The anatomy of a DQG certificate for hydroxydiacetylene (C₄H₂O) with C3–C4 at 2.1 Å, (10e, 10o)

The model geometry is planar Cs, with these bond lengths in Å: C1–C2 1.20; C2–C3 1.36; C3–C4 1.21; C4–O 1.29; C1–H1 1.05; O–H2 1.06. Angles: C2–C1–H1 180°, C1–C2–C3 180°, C2–C3–C4 180°, C3–C4–O 180°, H2–O–C4 110°. From there C3–C4 is set to 2.1 Å, the pieces moving rigidly. H is the Coulomb Hamiltonian of 10 electrons in the 10 natural orbitals of a ¹A′ CASSCF/6-31G solution, with 12 inner orbitals (11 a′, 1 a″) kept full. This finite model is defined by its integrals in double precision, and its lower bounds say nothing about the continuum.

Orbitals (Cs labels; main atomic weights):
1 (a″): π(C1–C2, C2–C3); C2 2p 50%, C1 2p 40%
2 (a′): in-plane π(C1–C2, C2–C3); C2 2p 50%, C1 2p 40%
3 (a′): σ(C3–C4); C4 2s 31%, C3 2p 25%, C3 2s 22%
4 (a″): π(C3–C4); C3 2p 45%, C4 2p 41%
5 (a′): in-plane π(C3–C4); C4 2p 45%, C3 2p 41%
6 (a′): in-plane π*(C3–C4); C4 2p 48%, C3 2p 37%
7 (a″): π*(C3–C4); C4 2p 49%, C3 2p 35%
8 (a′): σ*(C3–C4); C4 2s 32%, C3 2s 28%, C3 2p 22%
9 (a′): in-plane π*(C1–C2, C2–C3); C2 2p 49%, C1 2p 40%
10 (a″): π*(C1–C2, C2–C3); C2 2p 49%, C1 2p 40%

The determinant Φ with occupations |2222200000⟩ lies at −226.7172 hartree. E is H's lowest singlet eigenvalue, in millihartree (mEh) from there, and −E will be called the correlation energy. Which spin and symmetry blocks of the D, Q and G conditions carry the lower bound, and which squares hold its slack?

Energy bounds are rounded outwards (lower ones down, upper ones up). The gaps and percentages that follow come from the printed numbers, except the channels' shares in Φ and Ψ, which are rounded to add up to 100%.

⟨H⟩ is linear in the one- and two-electron density matrices (the moments), so its minimum under conditions that every state obeys is a lower bound, here certified in interval arithmetic. The minimizing moments are called the optimum. With annihilators a, occupations n = a†a and their total N, ⟨B†B⟩ ≥ 0 for any linear combination B of monomials aa (D), a†a† (Q) or a†a (G). The moments are spin-invariant, and obey the sum rules ⟨X(N − 10)⟩ = ⟨XS_z⟩ = 0 for X = 1 or a†a. So the 10 electrons form 15 singlet and 30 triplet pairs, as do the 10 holes. The singlet operators are P(p,q) = (a_p↑a_q↓ + a_q↑a_p↓)/√2, P(p,p) = a_p↑a_p↓ and C(p,q) = (a†_p↑a_q↑ + a†_p↓a_q↓)/√2, and the triplets are represented by R(p,q) = a_p↑a_q↑ and M(p,q) = a†_p↑a_q↓. Each condition thus splits into a singlet and a triplet channel, which are matrices with a row for each operator.

Full CI (9,772 ¹A′ functions) gives a state Ψ with the leading weights |2222200000⟩ 0.397, |2222020000⟩ 0.094, |2221111000⟩ 0.094, |2220202000⟩ 0.078, |2211201100⟩ 0.046, |2212110100⟩ 0.045 and occupations 1.933, 1.933, 1.751, 1.429, 1.419, 0.553, 0.505, 0.348, 0.065, 0.065. With such a weight, Φ may lie well above the Hartree–Fock determinant, which would make relative gaps look smaller. Another singlet lies only about 64 mEh higher, so an optimum may resemble a mixture of states more than Ψ. Ψ proves E ≤ −398.2 and is numerically exact, so a lower bound's gap to that is its own slack. DQG gives E ≥ −458.4 in 1.3 s, a gap of 60.2 mEh, or 15% of the correlation energy.

The multipliers found write H − L = Σ w B†B, with L the bound and w ≥ 0 in mEh, up to the sum rules and the spin average. So in Φ the squares add up to −L = 458.4 mEh. These are the largest, with the leading terms of each normalized B (all such details are uncertified).
block | terms of B that annihilate Φ | its other terms | w | ⟨B†B⟩ in Φ | product
G singlet A′ | 0.39 C(3,8) − 0.30 C(4,7) + 0.30 C(5,6) + … | 0.22 C(6,5) − 0.22 C(7,4) + 0.19 C(8,3) + 0.09 C(10,4) − 0.09 C(6,2) + … | 930 | 0.18 | 167
G singlet A′ | 0.32 C(10,10) + 0.32 C(9,9) − 0.24 C(8,8) + … | 0.31 C(1,1) + 0.30 C(2,2) − 0.28 C(3,3) − 0.16 C(5,5) − 0.15 C(4,4) + … | 1403 | 0.051 | 71.6
G singlet A′ | 0.58 C(1,10) + 0.58 C(2,9) + 0.28 C(3,8) + … | 0.17 C(10,1) + 0.16 C(9,2) + 0.16 C(6,5) − 0.15 C(7,4) + 0.12 C(8,3) + … | 597 | 0.12 | 71.6
D singlet A′ | 0.50 P(7,7) + 0.48 P(6,6) + 0.37 P(8,8) + … | 0.32 P(4,4) + 0.30 P(5,5) + 0.09 P(3,3) + 0.05 P(2,2) + 0.05 P(1,1) + … | 113 | 0.20 | 22.6
That is 73% of the sum.

In Ψ they add up to the gap, and the bound would be exact if every B annihilated Ψ. These are the largest there.
block | terms of B that annihilate Φ | its other terms | w | ⟨B†B⟩ in Ψ | product
G singlet A′ | 0.39 C(3,8) − 0.30 C(4,7) + 0.30 C(5,6) + … | 0.22 C(6,5) − 0.22 C(7,4) + 0.19 C(8,3) + 0.09 C(10,4) − 0.09 C(6,2) + … | 930 | 0.0055 | 5.12
G singlet A′ | 0.58 C(1,10) + 0.58 C(2,9) + 0.28 C(3,8) + … | 0.17 C(10,1) + 0.16 C(9,2) + 0.16 C(6,5) − 0.15 C(7,4) + 0.12 C(8,3) + … | 597 | 0.0076 | 4.54
Q triplet A′ | 0.94 R†(3,8) + 0.18 R†(5,6) − 0.15 R†(2,6) + … | −0.01 R†(7,10) + … | 149 | 0.028 | 4.17
G triplet A′ | 0.42 M(3,3) − 0.30 M(7,10) − 0.29 M(6,9) + … | −0.09 M(8,3) − 0.06 M(10,4) + 0.05 M(9,5) + 0.05 M(6,2) + 0.04 M(7,1) + … | 198 | 0.019 | 3.76
That is 29% of the sum.

Each channel's share of those two sums, over all its squares before rounding, and the bound without it:
channel | rows | in Φ | in Ψ | E ≥ without it | factor on the gap
D singlet | 55 | 11% | 6% | −475.6 | ×1.29
D triplet | 45 | < 1% | 3% | −458.9 | ×1.01
Q singlet | 55 | 9% | 9% | −471.0 | ×1.21
Q triplet | 45 | < 1% | 7% | −462.1 | ×1.06
G singlet | 100 | 74% | 48% | −3270 | ×47.7
G triplet | 100 | 6% | 27% | −475.3 | ×1.28

Without the G singlet, the optimum violates G, for example on orbitals 4 [π(C3–C4)], 5 [in-plane π(C3–C4)], 6 [in-plane π*(C3–C4)] and 7 [π*(C3–C4)]. Take B₁ = a†₆↑a₅↑ and B₂ = a†₇↓a₄↓.
rounded mean of | Ψ | optimum
B₁†B₁ = n₅↑(1−n₆↑) = n₅↑ − n₅↑n₆↑ | 0.645 | 0.018
B₂†B₂ = n₄↓(1−n₇↓) = n₄↓ − n₄↓n₇↓ | 0.651 | −0.001
B₁†B₂ = a†₅↑a₆↑a†₇↓a₄↓ = −a†₅↑a†₇↓a₆↑a₄↓ | 0.046 | 0.317
The last column's −0.001 for B₂ is already impossible, and the cross term makes it worse. For B = B₁ − B₂, ⟨B†B⟩ = 0.018 − 0.001 − 2×0.317 = −0.617, against 1.204 in Ψ.

Without the D singlet, the optimum violates D, for example on orbitals 4 [π(C3–C4)] and 7 [π*(C3–C4)]. Take B₁ = a₄↓a₄↑ and B₂ = a₇↓a₇↑.
rounded mean of | Ψ | optimum
B₁†B₁ = n₄↑n₄↓ | 0.615 | 0.525
B₂†B₂ = n₇↑n₇↓ | 0.153 | 0.079
B₁†B₂ = a†₄↑a†₄↓a₇↓a₇↑ | −0.297 | −0.276
In the last column the cross term's size exceeds the Cauchy–Schwarz limit √(0.525×0.079) = 0.204. For B = B₁ + 2B₂, ⟨B†B⟩ = 0.525 + 4×0.079 − 4×0.276 = −0.263, against 0.039 in Ψ.

Without the G triplet, the optimum violates G, for example on orbitals 4 [π(C3–C4)] and 5 [in-plane π(C3–C4)]. Take B₁ = a†₄↑a₄↓ and B₂ = a†₅↑a₅↓.
rounded mean of | Ψ | optimum
B₁†B₁ = (1−n₄↑)n₄↓ = n₄↓ − n₄↑n₄↓ | 0.100 | 0.116
B₂†B₂ = (1−n₅↑)n₅↓ = n₅↓ − n₅↑n₅↓ | 0.099 | 0.096
B₁†B₂ = a†₄↓a₄↑a†₅↑a₅↓ = a†₄↓a†₅↑a₅↓a₄↑ | −0.046 | −0.129
In the last column the cross term's size exceeds the Cauchy–Schwarz limit √(0.116×0.096) = 0.106. For B = B₁ + B₂, ⟨B†B⟩ = 0.116 + 0.096 − 2×0.129 = −0.046, against 0.107 in Ψ.

Without the Q singlet, the optimum violates Q, for example on orbitals 3 [σ(C3–C4)] and 8 [σ*(C3–C4)]. Take B₁ = a†₈↑a†₈↓ and B₂ = a†₃↑a†₃↓.
rounded mean of | Ψ | optimum
B₁†B₁ = (1−n₈↑)(1−n₈↓) = 1 − n₈↑ − n₈↓ + n₈↑n₈↓ | 0.755 | 0.517
B₂†B₂ = (1−n₃↑)(1−n₃↓) = 1 − n₃↑ − n₃↓ + n₃↑n₃↓ | 0.053 | −0.011
B₁†B₂ = a₈↓a₈↑a†₃↑a†₃↓ = a†₃↑a†₃↓a₈↓a₈↑ | −0.192 | −0.184
The last column's −0.011 for B₂ is already impossible, and the cross term makes it worse. For B = B₁ + 2B₂, ⟨B†B⟩ = 0.517 − 4×0.011 − 4×0.184 = −0.263, against 0.199 in Ψ.

Without the Q triplet, the optimum violates Q, for example on orbitals 3 [σ(C3–C4)] and 8 [σ*(C3–C4)]. For B = a†₃↑a†₈↑, B†B = (1−n₃↑)(1−n₈↑) = 1 − n₃↑ − n₈↑ + n₃↑n₈↑ has the mean 0.042 in Ψ, but −0.035 in that optimum.

Dropping a single symmetry block of G gives these lower bounds, and factors on the gap.
symmetry | rows | singlet | triplet
A′ | 52 | −3267 (×47.7) | −474.8 (×1.27)
A″ | 48 | −476.3 (×1.30) | −459.2 (×1.01)